Bounds on the charge dispersion of a superconducting island with Josephson energy −3 cos φ − 15 cos 3φ

A superconducting island has H = 4(n − g)² + V in units of its charging energy e²/2C, with V = −3 cos φ − 15 cos 3φ. The phase φ has period 2π, and n = −i d/dφ counts Cooper pairs, with no cut-off. The offset charge is g. V has a local minimum of −18.0 at φ = 0; local minima of −13.5 at φ ≈ ±2.07; local maxima of 13.5 at φ ≈ ±1.07; a local maximum of 18.0 at φ = π. Bound the charge dispersion, Δ, which is the ground energy at g = ½ minus that at g = 0.

Bounds, including derived ones, are rounded outwards (lower ones down, upper ones up). The relative width of Δ's interval comes from the printed numbers.

Gauging g away makes ψ periodic at g = 0 and antiperiodic at g = ½. Let E₀ be the lowest periodic level, and E₊ and E₋ the lowest even and odd antiperiodic ones, so that Δ = min(E₊, E₋) − E₀. In z = cos φ, V = −60z³ + 42z. Each of these states has the sign of a known function G, so μₜ = ∫zᵗ Gψ dφ are moments of a positive measure (Handy and Bessis). Write (H − E)Gh = GR, with primes for d/dz. Then ∫GRψ = 0 for h = zᵗ is their recursion, and their Hankel minors are nonnegative.
For E₀, with G = 1 and μ₀ = 1:
  R = (4z² − 4)h″ + 4zh′ + (−60z³ + 42z − E)h
  −60μₜ₊₃ + 42μₜ₊₁ + [4t² − E]μₜ − 4t(t − 1)μₜ₋₂ = 0
  μ₃ = (−E + 42μ₁)/60
  μ₄ = (4μ₁ − Eμ₁ + 42μ₂)/60
  μ₅ = (−80 − 7E + 294μ₁ + 160μ₂ − 10Eμ₂)/600
  μ₂μ₄ − μ₃² = (−E² + 84Eμ₁ − 1764μ₁² + 240μ₁μ₂ − 60Eμ₁μ₂ + 2520μ₂²)/3600 ≥ 0
For E₊, with G = cos(φ/2) and μ₀ = 1:
  R = (4z² − 4)h″ + (8z − 4)h′ + (−60z³ + 42z + 1 − E)h
  −60μₜ₊₃ + 42μₜ₊₁ + [(2t + 1)² − E]μₜ − 4tμₜ₋₁ − 4t(t − 1)μₜ₋₂ = 0
  μ₃ = (1 − E + 42μ₁)/60
  μ₄ = (−4 + 9μ₁ − Eμ₁ + 42μ₂)/60
  μ₅ = (−73 − 7E + 214μ₁ + 250μ₂ − 10Eμ₂)/600
  μ₂μ₄ − μ₃² = (−1 + 2E − E² − 84μ₁ + 84Eμ₁ − 240μ₂ − 1764μ₁² + 540μ₁μ₂ − 60Eμ₁μ₂ + 2520μ₂²)/3600 ≥ 0
For E₋, with G = sin(φ/2) and μ₀ = 1:
  R = (4z² − 4)h″ + (8z + 4)h′ + (−60z³ + 42z + 1 − E)h
  −60μₜ₊₃ + 42μₜ₊₁ + [(2t + 1)² − E]μₜ + 4tμₜ₋₁ − 4t(t − 1)μₜ₋₂ = 0
  μ₃ = (1 − E + 42μ₁)/60
  μ₄ = (4 + 9μ₁ − Eμ₁ + 42μ₂)/60
  μ₅ = (−73 − 7E + 374μ₁ + 250μ₂ − 10Eμ₂)/600
  μ₂μ₄ − μ₃² = (−1 + 2E − E² − 84μ₁ + 84Eμ₁ + 240μ₂ − 1764μ₁² + 540μ₁μ₂ − 60Eμ₁μ₂ + 2520μ₂²)/3600 ≥ 0

An h with R > 0 contradicts this, and so excludes E. For G = 1 and E = −4.7,
  h = z⁷ + 2z⁶ − 0.4z⁴ + 4z³ + 1.2z² − 0.85z + 2.35
  h′ = 7z⁶ + 12z⁵ − 1.6z³ + 12z² + 2.4z − 0.85
  h″ = 42z⁵ + 60z⁴ − 4.8z² + 24z + 2.4
  R = −60z¹⁰ − 120z⁹ + 42z⁸ + 308.7z⁷ + 57.4z⁶ − 256.8z⁵ − 48.48z⁴ + 72.2z³ + 8.34z² − 4.695z + 1.445
R is positive for −1 < z < 1, with minimum 0.033 at z ≈ 0.752. As h > 0 too, the local energy E + R/h exceeds E, and E₀ > −4.7 (Barta).
For G = 1 and E = −4.1,
  h = −z⁷ − 2z⁶ − 0.2z⁵ − 3z³ − 1.3z² − 0.3z − 1.524
  h′ = −7z⁶ − 12z⁵ − z⁴ − 9z² − 2.6z − 0.3
  h″ = −42z⁵ − 60z⁴ − 4z³ − 18z − 2.6
  R = 60z¹⁰ + 120z⁹ − 30z⁸ − 284.1z⁷ − 124.6z⁶ + 225.18z⁵ + 132z⁴ − 67.46z³ − 38.73z² + 5.562z + 4.1516
R is positive for −1 < z < 1, with minimum 0.041 at z ≈ 0.943. Here h < 0, so the local energy E + R/h is below E, and E₀ < −4.1.
For G = cos(φ/2) and E = −4.55,
  h = z⁷ + 3z⁶ + z⁵ − 2z⁴ + 5z³ + 4z² − 2.47z + 4.13
  h′ = 7z⁶ + 18z⁵ + 5z⁴ − 8z³ + 15z² + 8z − 2.47
  h″ = 42z⁵ + 90z⁴ + 20z³ − 24z² + 30z + 8
  R = −60z¹⁰ − 180z⁹ − 18z⁸ + 475.55z⁷ + 234.65z⁶ − 438.45z⁵ − 192.9z⁴ + 139.95z³ + 50.46z² − 12.0085z + 0.8015
R is positive for −1 < z < 1. Also h > 0, so E₊ > −4.55.
For G = cos(φ/2) and E = −4.2,
  h = −z⁷ − z⁶ − 2.6z³ − 1.4z² + 0.4z − 1.706
  h′ = −7z⁶ − 6z⁵ − 7.8z² − 2.8z + 0.4
  h″ = −42z⁵ − 30z⁴ − 15.6z − 2.8
  R = 60z¹⁰ + 60z⁹ − 42z⁸ − 271.2z⁷ + 10.8z⁶ + 276z⁵ − 13.2z⁴ − 94.76z³ + 7.12z² + 7.228z + 0.7288
R is positive for −1 < z < 1, with minimum 0.013 at z ≈ 0.952. Here h < 0, so the local energy E + R/h is below E, and E₊ < −4.2.
Together these prove only E₊ − E₀ < 0.5. The table has the best bounds found as more moments are used, each with an exactly checked h. Diagonalization guides the search for E.

moments up to | E₀ | E₊ | E₋ | Δ | seconds
z⁴ | [−16.3, 14.4] | [−16.1, 14.6] | [−12.6, 17.0] | ≤ 30.9 | 0.1
z⁶ | [−8.2, 1.0] | [−7.4, −0.02] | [−3.5, 2.9] | ≤ 8.18 | 0.1
z⁸ | [−6.4, −2.5] | [−5.4, −3.2] | [−2.0, −0.01] | ≤ 3.2 | 0.2
z¹⁰ | [−4.61, −4.19] | [−4.49, −4.22] | [−0.95, −0.63] | ≤ 0.39 | 0.2
z¹² | [−4.428, −4.386] | [−4.357, −4.338] | [−0.805, −0.794] | [0.029, 0.090] | 0.2
z¹⁶ | [−4.40678, −4.40661] | [−4.347222, −4.347139] | [−0.799859, −0.79975] | [0.059388, 0.059641] | 0.3
z²⁰ | [−4.40670008, −4.40669966] | [−4.34717896, −4.34717881] | [−0.79981027, −0.79981012] | [0.05952070, 0.05952127] | 0.4

The last interval for Δ has a width of 9.6×10⁻⁶ times its midpoint. At g = ½ the ground state is even about φ = 0 in this gauge, and the first excitation energy lies in [3.54736854, 3.54736884].

The same method gives Δ as the capacitance is scaled, with V and the unit of energy kept.

factor | Δ
0.5 | [0.718656, 0.718674]
1 | [0.05952070, 0.05952127]
2 | [0.000442409, 0.000442421]
3 | [0.00000785608, 0.00000785636]